The one-dimensional soft-Coulomb model of [Li–H–H]⁺

Four electrons on a continuous line repel by w(r) = 1/√(r² + 1), in atomic units. Fixed nuclei of charges 3, 1 and 1 at x = −4, 0 and 4 attract each with v(x) = −3/√((x + 4)² + 1) − 1/√(x² + 1) − 1/√((x − 4)² + 1). E is the lowest singlet. Nuclear repulsion is not included.

Bounds, including those on v and orbital energies, are rounded outwards (lower ones down, upper ones up). Gaps come from the printed numbers.

Cutting the line at ±14 with Neumann conditions can only lower E, and v ≥ −0.426 outside. With one, two, three or four electrons out there, their repulsion dropped and the rest bounded as below, the energy is at least −5.835 − 0.426 = −6.261, −4.661 − 2 × 0.426 = −5.513, −2.714 − 3 × 0.426 = −3.992 or −4 × 0.426 = −1.704. So a lower bound for |x| < 14 holds on the whole line, up to −6.261.

At the nuclei, v(−4) = −3 − 1/√17 − 1/√65 = −3.367, v(0) = −3/√17 − 1 − 1/√17 = −1.970 and v(4) = −3/√65 − 1/√17 − 1 = −1.615. Inside the cuts, orbitals 1 to 5 have energies of at least −2.714, −1.842, −1.595, −1.340, −1.171. Dropping w gives E ≥ −2 × 2.714 − 2 × 1.842 = −9.112.

A preliminary trial state gives E ≤ −6.59. Bazley's inequality w ≥ P[P(w + c)⁻¹P]⁻¹P − c holds for any projection P and shift c > 0. If P keeps the orbital products with energy under the cutoff −6.59 + 6c, all others stay at or above −6.59, and a finite matrix gives the bound. Projected singly, the pairs in the orbitals (1,1,2,2), even or odd under exchange, would trade means for harmonic means:
pair | number | ⟨w⟩ | 1/⟨1/(w + 0.02)⟩ − 0.02
(1,1) even | 1 | 0.789 | 0.735
(1,2) odd | 3 | 0.514 − 0.064 ≈ 0.450 | 0.388
(1,2) even | 1 | 0.514 + 0.064 ≈ 0.578 | 0.459
(2,2) even | 1 | 0.543 | 0.414
First order is about −9.112 + 0.789 + 3 × 0.450 + 0.578 + 0.543 ≈ −5.852. The cutoff −6.47 keeps 123 singlets and gives −6.629. The best trial state's main configurations in the first eight orbitals have these uncertified weights.
orbitals | energy | in that matrix's lowest state | in the best trial state
(1,1,2,4) | −2 × 2.714 − 1.842 − 1.340 = −8.610 | 0.4314 | 0.4273
(1,1,3,4) | −2 × 2.714 − 1.595 − 1.340 = −8.363 | 0.2242 | 0.2254
(1,1,2,3) | −2 × 2.714 − 1.842 − 1.595 = −8.865 | 0.1025 | 0.1042
(1,1,2,5) | −2 × 2.714 − 1.842 − 1.171 = −8.441 | 0.0651 | 0.0626
(1,1,3,3) | −2 × 2.714 − 2 × 1.595 = −8.618 | 0.0477 | 0.0492
(1,1,3,5) | −2 × 2.714 − 1.595 − 1.171 = −8.194 | 0.0374 | 0.0365
(1,1,2,2) | −2 × 2.714 − 2 × 1.842 = −9.112 | 0.0227 | 0.0232
all others | – | 0.0690 | 0.0716

Rayleigh–Ritz with walls at ±14 gives upper bounds, and gaps are relative to w's effect, 2.50.
c | cutoff | Neumann states | lower | upper | gap | time
0.02 | −6.47 | 123 | −6.629 | −6.603 | 1.0% | 0.13 s
0.15 | −5.69 | 325 | −6.6165 | −6.6067 | 0.39% | 0.18 s
0.3 | −4.79 | 823 | −6.6122 | −6.6077 | 0.18% | 0.51 s
So −6.6122 ≤ E ≤ −6.6077. Removing electrons in turn (the least spin is lowest, by Lieb–Mattis) leaves [Li–H–H]²⁺ in [−5.8332, −5.8316], costing 0.7745 to 0.7806, then [Li–H–H]³⁺ in [−4.66001, −4.65998], costing 1.17159 to 1.17322, then [Li–H–H]⁴⁺ in [−2.71396, −2.71395], costing 1.94602 to 1.94606.

Moving the three nuclei gives:
spacings | nuclear repulsion | that plus E
3, 3 | 4w(3) + 3w(6) = 1.7581 | [−5.2995, −5.2953]
3.5, 3.5 | 4w(3.5) + 3w(7) = 1.5231 | [−5.2859, −5.2787]
4, 4 | 4w(4) + 3w(8) = 1.34225 | [−5.2700, −5.2654]
4.5, 4.5 | 4w(4.5) + 3w(9) = 1.1990 | [−5.2628, −5.2549]
5.5, 5.5 | 4w(5.5) + 3w(11) = 0.9871 | [−5.2529, −5.2439]
The total rises at each step outwards.